Bounds on the charge dispersion of a superconducting island with Josephson energy −6 cos φ − 2.4 cos 2φ − 6 cos 3φ

A superconducting island has H = 4(n − g)² + V in units of its charging energy e²/2C, with V = −6 cos φ − 2.4 cos 2φ − 6 cos 3φ. The phase φ has period 2π, and n = −i d/dφ counts Cooper pairs, with no cut-off. The offset charge is g. V has a local minimum of −14.4 at φ = 0; local minima of −1.81 at φ ≈ ±2.07; local maxima of 4.98 at φ ≈ ±1.22; a local maximum of 9.60 at φ = π. Bound the charge dispersion, Δ, which is the ground energy at g = ½ minus that at g = 0.

Bounds, including derived ones, are rounded outwards (lower ones down, upper ones up). The relative width of Δ's interval comes from the printed numbers.

Gauging g away makes ψ periodic at g = 0 and antiperiodic at g = ½. Let E₀ be the lowest periodic level, and E₊ and E₋ the lowest even and odd antiperiodic ones, so that Δ = min(E₊, E₋) − E₀. In z = cos φ, V = −24z³ − 4.8z² + 12z + 2.4. Each of these states has the sign of a known function G, so μₜ = ∫zᵗ Gψ dφ are moments of a positive measure (Handy and Bessis). Write (H − E)Gh = GR, with primes for d/dz. Then ∫GRψ = 0 for h = zᵗ is their recursion, and their Hankel minors are nonnegative.
For E₀, with G = 1 and μ₀ = 1:
  R = (4z² − 4)h″ + 4zh′ + (−24z³ − 4.8z² + 12z + 2.4 − E)h
  −24μₜ₊₃ − 4.8μₜ₊₂ + 12μₜ₊₁ + [0.8(5t² + 3) − E]μₜ − 4t(t − 1)μₜ₋₂ = 0
  μ₃ = (12 − 5E + 60μ₁ − 24μ₂)/120
  μ₄ = (−12 + 5E + 100μ₁ − 25Eμ₁ + 324μ₂)/600
  μ₅ = (−1676 − 135E + 1300μ₁ + 50Eμ₁ + 3352μ₂ − 250Eμ₂)/6000
For E₊, with G = cos(φ/2) and μ₀ = 1:
  R = (4z² − 4)h″ + (8z − 4)h′ + (−24z³ − 4.8z² + 12z + 3.4 − E)h
  −24μₜ₊₃ − 4.8μₜ₊₂ + 12μₜ₊₁ + [0.2(20t² + 20t + 17) − E]μₜ − 4tμₜ₋₁ − 4t(t − 1)μₜ₋₂ = 0
  μ₃ = (17 − 5E + 60μ₁ − 24μ₂)/120
  μ₄ = (−117 + 5E + 225μ₁ − 25Eμ₁ + 324μ₂)/600
  μ₅ = (−1341 − 135E − 950μ₁ + 50Eμ₁ + 5602μ₂ − 250Eμ₂)/6000
For E₋, with G = sin(φ/2) and μ₀ = 1:
  R = (4z² − 4)h″ + (8z + 4)h′ + (−24z³ − 4.8z² + 12z + 3.4 − E)h
  −24μₜ₊₃ − 4.8μₜ₊₂ + 12μₜ₊₁ + [0.2(20t² + 20t + 17) − E]μₜ + 4tμₜ₋₁ − 4t(t − 1)μₜ₋₂ = 0
  μ₃ = (17 − 5E + 60μ₁ − 24μ₂)/120
  μ₄ = (83 + 5E + 225μ₁ − 25Eμ₁ + 324μ₂)/600
  μ₅ = (−1741 − 135E + 3050μ₁ + 50Eμ₁ + 5602μ₂ − 250Eμ₂)/6000

An h with R > 0 contradicts this, and so excludes E. For G = 1 and E = −4.4,
  h = −z⁵ − z⁴ − 0.5z³ − z² − 1.8z − 0.7
  h′ = −5z⁴ − 4z³ − 1.5z² − 2z − 1.8
  h″ = −20z³ − 12z² − 3z − 2
  R = 24z⁸ + 28.8z⁷ + 4.8z⁶ − 92.4z⁵ − 28.8z⁴ + 72.04z³ + 6.96z² − 15.84z + 3.24
R is positive for −1 < z < 1, with minimum 0.34 at z ≈ 0.898. Here h changes sign at z ≈ −0.519. Kept only where h < 0, so that hR < 0, the test function is a trial state of energy below E, so E₀ < −4.4.
For G = cos(φ/2) and E = −5.3,
  h = z⁵ + z⁴ + z³ + 1.7z² + z + 2.36
  h′ = 5z⁴ + 4z³ + 3z² + 3.4z + 1
  h″ = 20z³ + 12z² + 6z + 3.4
  R = −24z⁸ − 28.8z⁷ − 16.8z⁶ + 95.1z⁵ + 48.54z⁴ − 80.34z³ − 3.738z² + 7.42z + 2.932
R is positive for −1 < z < 1. As h > 0 too, the local energy E + R/h exceeds E, and E₊ > −5.3 (Barta).
The table has the best bounds found as more moments are used, each with an exactly checked h. Diagonalization guides the search for E.

moments up to | E₀ | E₊ | E₋ | Δ | seconds
z⁴ | [−12.6, 5.7] | [−11.9, 5.3] | [−8.1, 8.3] | ≤ 17.9 | 0.1
z⁶ | [−7.1, 0.1] | [−6.5, −2.7] | [1.5, 4.2] | ≤ 4.4 | 0.1
z⁸ | [−5.37, −4.53] | [−5.18, −4.74] | [3.00, 3.56] | ≤ 0.63 | 0.1
z¹⁰ | [−4.994, −4.929] | [−4.965, −4.933] | [3.337, 3.3478] | ≤ 0.061 | 0.1
z¹² | [−4.9636, −4.9597] | [−4.9484, −4.9467] | [3.3425, 3.3437] | [0.0113, 0.0169] | 0.2
z¹⁶ | [−4.9616371, −4.9616321] | [−4.9474917, −4.9474897] | [3.34316470, 3.34316526] | [0.0141404, 0.0141474] | 0.3

The last interval for Δ has a width of 4.9×10⁻⁴ times its midpoint. At g = ½ the ground state is even about φ = 0 in this gauge, and the first excitation energy lies in [8.29065440, 8.29065696].

The same method gives Δ as the capacitance is scaled, with V and the unit of energy kept.

factor | Δ
0.5 | [0.2711510, 0.2711517]
1 | [0.0141404, 0.0141474]
2 | [0.000141512, 0.000141576]
3 | [0.00000372824, 0.00000372864]